Ground-state conditions on ⟨Z⟩ for the spin-1/2 XY model in a field on a modulated body-centred cubic lattice, J = (0.8, 0.2, 0.3, 1), h = 1.2

Spins 1/2 with Pauli matrices X, Y, Z sit on an infinite body-centred cubic lattice with a periodic pattern of couplings. Its 3D cell has three sites (A1, A2, B), and A2(−1,1,0) is A2 shifted by (−1,1,0) cells. Each cell's twelve bonds form four symmetry classes:
class 1, J₁ = 0.8: A1–A2, A1–A2(−1,1,0) (making chains)
class 2, J₂ = 0.2: A1–B(−1,0,0), A1–B(0,1,0), A2–B(0,0,−1), A2–B(1,1,−1) (making one-dimensional strands)
class 3, J₃ = 0.3: A1–A2(−1,0,0), A1–A2(0,1,0) (making chains)
class 4, J₄ = 1: A1–B, A1–B(−1,1,0), A2–B(1,0,−1), A2–B(0,1,−1) (making one-dimensional strands)
H = Σ J (XᵢXⱼ + YᵢYⱼ) − h Σ Zᵢ counts each bond once, with h = 1.2. Bound m(B), the mean of ⟨Z⟩ over the B sites, from both sides, for every periodic state that has the least energy per site, e.

Bounds and ranges are rounded outwards (lower ends down, upper ends up), and a tiny safety margin can shift even round values. Widths and percentages come from the printed numbers.

Let t₁, t₂, t₃, t₄ be the means of ⟨XX + YY⟩ over each class and m(A), m(B) those of ⟨Z⟩ over each letter's sites. Then e = (8/15)t₁ + (4/15)t₂ + 0.2 t₃ + (4/3)t₄ − 0.8 m(A) − 0.4 m(B). Averaged over spin rotations about z, a bond has ⟨XX⟩ = ⟨YY⟩ = t/2. A ground state is stationary, ⟨[H, O]⟩ = 0 for any local O. It is also stable, ⟨P†[H, P]⟩ ≥ 0, as no local operator P can lower its energy (Bratteli–Kishimoto–Robinson). Both conditions are linear in the state, so they survive averaging over symmetries.

Call B site 0 and its neighbours A1(1,0,0), A1(0,−1,0), A2(0,0,1), A2(−1,−1,1), A1, A1(1,−1,0), A2(−1,0,1), A2(0,−1,1) sites 1 to 8. Then
  [H, X₀]/2i = −1.2 Y₀ − 0.2 Z₀Y₁ − 0.2 Z₀Y₂ − 0.2 Z₀Y₃ − 0.2 Z₀Y₄ − Z₀Y₅ − Z₀Y₆ − Z₀Y₇ − Z₀Y₈
  [H, Y₀]/2i = 1.2 X₀ + 0.2 Z₀X₁ + 0.2 Z₀X₂ + 0.2 Z₀X₃ + 0.2 Z₀X₄ + Z₀X₅ + Z₀X₆ + Z₀X₇ + Z₀X₈
For P = aX₀ + ibY₀, stability reads a²(1.2 m(B) − 0.4 t₂ − 2t₄) + 2ab(−1.2) + b²(1.2 m(B) − 0.4 t₂ − 2t₄) ≥ 0 for all real a and b. In particular a = ±b gives 2.4 m(B) − 0.8 t₂ − 4t₄ − 2.4 ≥ 0 and 2.4 m(B) − 0.8 t₂ − 4t₄ + 2.4 ≥ 0.
Stationarity of Y₀X₁, with equivalent strings merged and A2(1,0,0) as site 9, B(1,1,0) as site 11, A2 as site 12, A2(1,1,0) as site 13 and B(1,0,0) as site 14, is
  0.2 m(B) − 0.2 m(A) − 1.6 ⟨Y₀Z₁Y₉⟩ − 0.2 ⟨Y₀Z₁Y₁₁⟩ − 0.3 ⟨Y₀Z₁Y₁₂⟩ − 0.3 ⟨Y₀Z₁Y₁₃⟩ − 2⟨Y₀Z₁Y₁₄⟩ + 0.2 ⟨Z₀X₁X₂⟩ + 0.2 ⟨Z₀X₁X₃⟩ + 0.2 ⟨Z₀X₁X₄⟩ + 2⟨Z₀X₁X₅⟩ + 2⟨Z₀X₁X₇⟩ = 0.

Any state bounds e from above. These repeat a unit along the given cell vectors, perhaps with commuting or disjoint gates on top, so that interval arithmetic can evaluate them on the infinite lattice.
optimized unit | repeated by | e ≤
six unentangled spins | (1,1,−2) (1,0,0) (0,1,0) | −2.4876
six spins with 24 commuting gates exp(−iθSᶻSᶻ), one a bond, in local axes | (1,1,−2) (1,0,0) (0,1,0) | −2.5927
one 6-site cluster | (1,1,−2) (1,0,0) (0,1,0) | −2.5330
one 6-site cluster joined by two 3-site gates | (1,1,−2) (1,0,0) (0,1,0) | −2.5728

The matrix ⟨P†Q⟩ over any list of operators is positive semidefinite in every state. A ground state averaged over symmetries keeps its energy, so entries can be equated under translations and 8 point operations, and many vanish or coincide by spin symmetries and time reversal. Optimizing over the remaining entries, or moments, is a semidefinite program, whose dual certificate is verified in interval arithmetic. Lists are centred on A1 and B, with 1 included, and reach is the sum of an operator's sites' distances from the centre, in bonds. This positivity uses X, Y, Z to reach 2 (105+105); H's own bond strings to reach 1 (16+16); other Pauli strings on bonds to reach 1 (56+56). Stability uses X, Y, Z to reach 1 (27+27); bond strings to reach 1 (72+72). The equations come from those short products O of two listed operators whose commutator needs no new moment. Each row minimizes and maximizes m(B), and also e where no trial energy is assumed.
row | constraints | moments | equations | m(B) | width, of the possible 2 | e | seconds for m(B)
1 | positivity, and e at most the unentangled state's | 512 | 0 | −0.330 to 0.693 | 51% | ≥ −2.7308 | 0.8
2 | positivity, and e at most the best trial state's | 512 | 0 | −0.197 to 0.588 | 39% | ≥ −2.7308 | 0.8
3 | positivity and stationarity, with no trial state | 512 | 6 | −1.000 to 1.000 | 100% | −2.7308 to 2.7308 | 0.5
4 | row 3, and stability for P on one site | 512 | 6 | −0.581 to 1.000 | 79% | −2.7308 to −1.1999 | 0.7
5 | row 3, and stability for sums of one-site operators | 512 | 6 | −0.499 to 1.000 | 75% | −2.7308 to −1.1999 | 0.7
6 | row 5, with bond strings in those sums | 1255 | 46 | −0.391 to 1.000 | 70% | −2.7308 to −1.1999 | 4
7 | row 6 without stationarity | 1255 | 0 | −0.401 to 1.000 | 70% | −2.7308 to −1.1999 | 4
8 | row 6, and e at most the best trial state's | 1255 | 46 | −0.012 to 0.447 | 23% | ≥ −2.7308 | 5
9 | row 8 with longer lists | 2927 | 56 | 0.029 to 0.422 | 20% | ≥ −2.6923 | 39

Row 9 takes X, Y, Z to reach 3 (273+273); H's own bond strings to reach 3 (128+128) for positivity. The trial energy alone (row 2) leaves a window of 0.785, stability and stationarity alone (row 6) leave 1.391, and together (row 8) they leave 0.459. With no wavefunction at all, the conditions prove e ≤ −1.1999, which is weaker than even the unentangled state.

The rows' certificates aren't printed. Row 9 gives the best lower bound on e, and a trial state the best upper one. So −2.6923 ≤ e ≤ −2.5927, which is 0.1051 to 0.2047 below the unentangled state's −2.4876. Diagonalizing 12 sites with periods (2,0,0) (1,1,−1) (0,2,0) gives an uncertified −1.8831, which the upper bound rules out for the infinite lattice.
The result is 0.029 ≤ m(B) ≤ 0.422, from row 9. The unentangled state has 0.251, and the best trial state has 0.221. Row 8 also bounds other symmetry-averaged means:
mean | proved range
t₁ | −1.246 to −0.715
t₂ | −1.115 to −0.468
t₃ | −1.184 to −0.454
XX on A1–A1(1,0,0) (2 steps apart) | 0.214 to 0.599
XX on A1–A2(−1,0,1) (2 steps apart) | 0.217 to 0.669
XX on A1–A1(0,0,1) (3 steps apart) | −0.709 to −0.051

At other fields, row 6 needs no trial state to give:
h | m(B) | e | width of e's range, relative to its lower end
0.45 | −0.789 to 0.984 | −2.6122 to −0.5729 | 78%
0.7 | −0.656 to 0.995 | −2.6398 to −0.7423 | 72%
0.95 | −0.522 to 1.000 | −2.6794 to −0.9532 | 64%
1.45 | −0.258 to 1.000 | −2.7938 to −1.4499 | 48%
1.7 | −0.129 to 1.000 | −2.8689 to −1.6999 | 41%
2.2 | 0.093 to 1.000 | −3.0551 to −2.1999 | 28%